Stability against breakup of charges (+5, −2, −2, −1) of masses (∞, 10, 5, 1) in a plane

Four point charges move in a continuous plane, with H = Σ pᵢ²/2mᵢ + Σᵢ<ⱼ qᵢqⱼ/rᵢⱼ and ħ = 1. Particles 1 to 4 have charges +5, −2, −2, −1 and masses ∞, 10, 5, 1. E is the bottom of the spectrum. Labels such as 12 name groups of particles. Is there a bound state, and by how much?

All bounds are rounded outwards (lower ones down, upper ones up). Percentages come from the printed numbers and, except the first trial function's, are rounded down.

By the HVZ theorem the continuum starts at the lowest breakup into two fragments. A trial energy proves binding only against lower bounds on those. A fragment with no attraction counts as 0, and a pair with attraction −g/r and ν = 1/mᵢ + 1/mⱼ has −2g²/ν. Triples are bounded below by a verified local energy (Barta) or by their pairs. Upper bounds come from Gaussians or from their own breakups. Rounded outwards:
12: g = 10, ν = 0.1, energy −2000
13: g = 10, ν = 0.2, energy −1000
14: g = 5, ν = 1, energy −50
123: [−2464.94, −2457.85], at least 22% below its pair 12
124: [−2022.16, −2018.11], at least 0.90% below its pair 12
134: [−1020.84, −1018.40], at least 1.8% below its pair 13

The breakups are:
fragments | their charges | energy
123 + 4 | +1, −1 | [−2464.94, −2457.85]
124 + 3 | +2, −2 | [−2022.16, −2018.11]
12 + 34 | +3, −3 | −2000
134 + 2 | +2, −2 | [−1020.84, −1018.40]
13 + 24 | +3, −3 | −1000
14 + 23 | +4, −4 | −50
234 + 1 | −5, +5 | 0
The lowest is 123 + 4. If the lowest breakup has oppositely charged fragments, their 1/r tail binds them. Here every breakup is of that type. So the system is bound whatever a trial function gives.

A first trial function is exp(−Σ aᵢⱼrᵢⱼ²), with a₁₂ = 15000, a₁₃ = 1700, a₁₄ = 1.6 and the rest zero. Its kinetic energy is Σaν ≈ (15000 × 0.1 + 1700 × 0.2 + 1.6 × 1) ≈ 1842. Each ⟨1/r⟩ is √(2π/Ω), where Ω is the pair's resistance in a network of conductances aᵢⱼ: Ω₁₂ = 6.667×10⁻⁵, Ω₁₃ = 5.882×10⁻⁴, Ω₁₄ = 0.6250, Ω₂₃ = 6.549×10⁻⁴, Ω₂₄ = 0.6251, Ω₃₄ = 0.6256. The potential energy is −10 × 307.0 − 10 × 103.4 − 5 × 3.171 + 4 × 97.95 + 2 × 3.170 + 2 × 3.169 ≈ −3715. The total, about −1873, is 24% short of −2464.94.

Sums of such Gaussians, with every aᵢⱼ locally optimized as a random search adds terms, under a growing cap on their widths, give in ball arithmetic the upper bounds U. Margins are relative, and rounded down.
Gaussians | U | margin below −2464.94 | below −2457.85 (no proof) | seconds
1 | −1875 | −24.0% | −23.8% | 0.03
3 | −2305 | −6.49% | −6.22% | 0.1
8 | −2438 | −1.10% | −0.808% | 0.3
20 | −2458.00 | −0.282% | 0.00610% | 1.3
60 | −2459.76 | −0.211% | 0.0777% | 3.2
200 | −2460.01 | −0.201% | 0.0878% | 11

The system is bound, as argued above. But U doesn't get below −2464.94, so no least binding energy is proved. A separate splitting of H into triples gives E ≥ −2471.9, so the binding energy is at most 14.1.

In the last trial state (⟨1/r⟩ is rounded so as to raise the energy, and ⟨r⟩ is uncertified):
pairs | qᵢqⱼ | ⟨1/r⟩ | ⟨r⟩ | ⟨r⟩ of the pair alone
12 | −10 | 386.16 | 0.00527 | 0.00500
13 | −10 | 151.66 | 0.0138 | 0.0100
14 | −5 | 4.1559 | 0.485 | 0.100
23 | +4 | 115.63 | 0.0154 | –
24 | +2 | 4.1470 | 0.485 | –
34 | +2 | 4.1140 | 0.485 | –